Effective mass along ∇x from the ground state's density, in a base-centred orthorhombic lattice with space group Ccc2

In the infinite continuum, H = −∇² + (∇²√ρ)/√ρ has ground state √ρ, where

ρ = 1 + 0.5 C₁ + 0.35 C₂ − 0.5 C₃
C₁ = sin 2z
C₂ = cos x cos y
C₃ = sin x sin y sin z

The coordinates are the phases of the reciprocal basis vectors, in which ∇² = ∂x² + 1.5∂y² + 0.5∂z². For small k along ∇x the lowest band is φ|k|². Bound φ = m/m*, which is also a mean-field condensate's superfluid fraction at this density.

Bounds are rounded outwards (lower ones down, upper ones up). Percentages come from the printed numbers.

For periodic u, the state √ρ exp(iκ(x + u)) has energy κ²J, where J = ⟨ρ|∇(x + u)|²⟩ is a mean over the cell. The best u is exact to order κ², so φ = min J. Subdividing the cell proves 0.11 ≤ ρ ≤ 1.89, so φ ≥ 0.11. By Cauchy–Schwarz, any conserved current also gives a lower bound. A uniform one gives φ ≥ 1/⟨1/ρ⟩ ≥ 0.73, and straight streamlines (Leggett) the mean of each line's harmonic mean, φ ≥ 0.92. At fixed x, ρ averages to 1, so no u(x) improves on φ ≤ 1.

Any u has a residual r = ∇·ρ∇(x + u), and correcting it would lower J by exactly ⟨r (−∇·ρ∇)⁻¹ r⟩. Replacing ρ there by its extremes puts the minimum between J − R/0.11 and J − R/1.89, where R = ⟨r (−∇²)⁻¹ r⟩. These eleven waves are needed, with −∇²f = tf:

wave | t | mean square
f₁ = sin x cos y | 2.5 | 1/4
f₂ = cos x sin y sin z | 3 | 1/8
f₃ = cos x sin y cos z | 3 | 1/8
f₄ = sin 2x | 4 | 1/2
f₅ = sin x cos y sin 2z | 4.5 | 1/8
f₆ = sin 2x cos 2z | 6 | 1/4
f₇ = sin 2y sin z | 6.5 | 1/4
f₈ = cos x sin y cos 3z | 7 | 1/8
f₉ = sin 2x cos 2y | 10 | 1/4
f₁₀ = cos 2x sin 2y sin z | 10.5 | 1/8
f₁₁ = sin 2x cos 2y cos 2z | 12 | 1/8

∇x·∇C₁ = 0, ∇x·∇C₂ = −f₁ and ∇x·∇C₃ = f₂. So u = 0 has r = −0.35 f₁ − 0.5 f₂ and R = 0.35²×(1/4)/2.5 + 0.5²×(1/8)/3 ≈ 0.02267, giving 0.793 ≤ φ ≤ 0.989, which gains nothing from below. Next vary u in f₁ and f₂.

−∇·(C₁∇f₁) = (5/2) f₅
−∇·(C₂∇f₁) = (1/2) f₄ + (5/4) f₉
−∇·(C₃∇f₁) = (3/4) f₇ − (5/4) f₁₀
−∇·(C₁∇f₂) = f₃ − 2 f₈
−∇·(C₂∇f₂) = (7/8) f₇ + (11/8) f₁₀
−∇·(C₃∇f₂) = (1/4) f₄ − (3/8) f₆ − (5/8) f₉ + (3/4) f₁₁

With coefficients c₁ and c₂, J = 1 + 0.175 c₁ + 0.125 c₂ + 0.625 c₁² + 0.375 c₂². Near its minimum, u = −0.14 f₁ − 0.17 f₂ has J ≈ 0.9773 and
r = 0.01 f₂ + 0.085 f₃ + 0.00325 f₄ + 0.175 f₅ + 0.031875 f₆ − 0.0004375 f₇ − 0.17 f₈ + 0.114375 f₉ + 0.1693125 f₁₀ − 0.06375 f₁₁.
Then R ≈ 0.00243 (its largest parts being 35% from f₅, 21% from f₈ and 14% from f₁₀), so 0.955 ≤ φ ≤ 0.977. The best u has the symmetry of ∇x·∇ρ, and all such waves up to a cutoff give:

symmetrized waves in u | J ≤ | φ ≥ | φ ≤ | width/(1 − φ) | time
3 with t ≤ 3 | 0.978 | 0.957 | 0.976 | 73% | 5 ms
8 with t ≤ 6 | 0.977 | 0.963 | 0.976 | 50% | 1 ms
20 with t ≤ 10.5 | 0.9746 | 0.9710 | 0.9744 | 13% | 1 ms
44 with t ≤ 18 | 0.97415 | 0.97323 | 0.97410 | 3.3% | 5 ms
100 with t ≤ 30 | 0.97400 | 0.97377 | 0.97399 | 0.84% | 2 ms
223 with t ≤ 51 | 0.973959 | 0.973925 | 0.973957 | 0.12% | 9 ms
495 with t ≤ 88 | 0.9739517 | 0.9739484 | 0.9739515 | 0.012% | 36 ms

So 1.0267451 ≤ m*/m ≤ 1.0267485. Second order in ρ − 1 gives 1 − 0.02267, which is provably too high, by about 13% of 1 − φ. Along ∇y, φ lies in [0.9608, 0.9609], so that direction is heavier. Along ∇z, φ lies in [0.8525, 0.8526], so that direction is heavier.

Changing the modulation gives:

ρ | second order | certified φ
1 + 0.25 C₁ + 0.175 C₂ − 0.25 C₃ | 0.9943 | [0.9941, 0.9942]
1 + 0.35 C₂ − 0.5 C₃ | 0.9773 | [0.9765, 0.9766]
1 + 0.5 C₁ − 0.5 C₃ | 0.9896 | [0.9882, 0.9883]
1 + 0.5 C₁ + 0.35 C₂ | 0.9878 | [0.9864, 0.9865]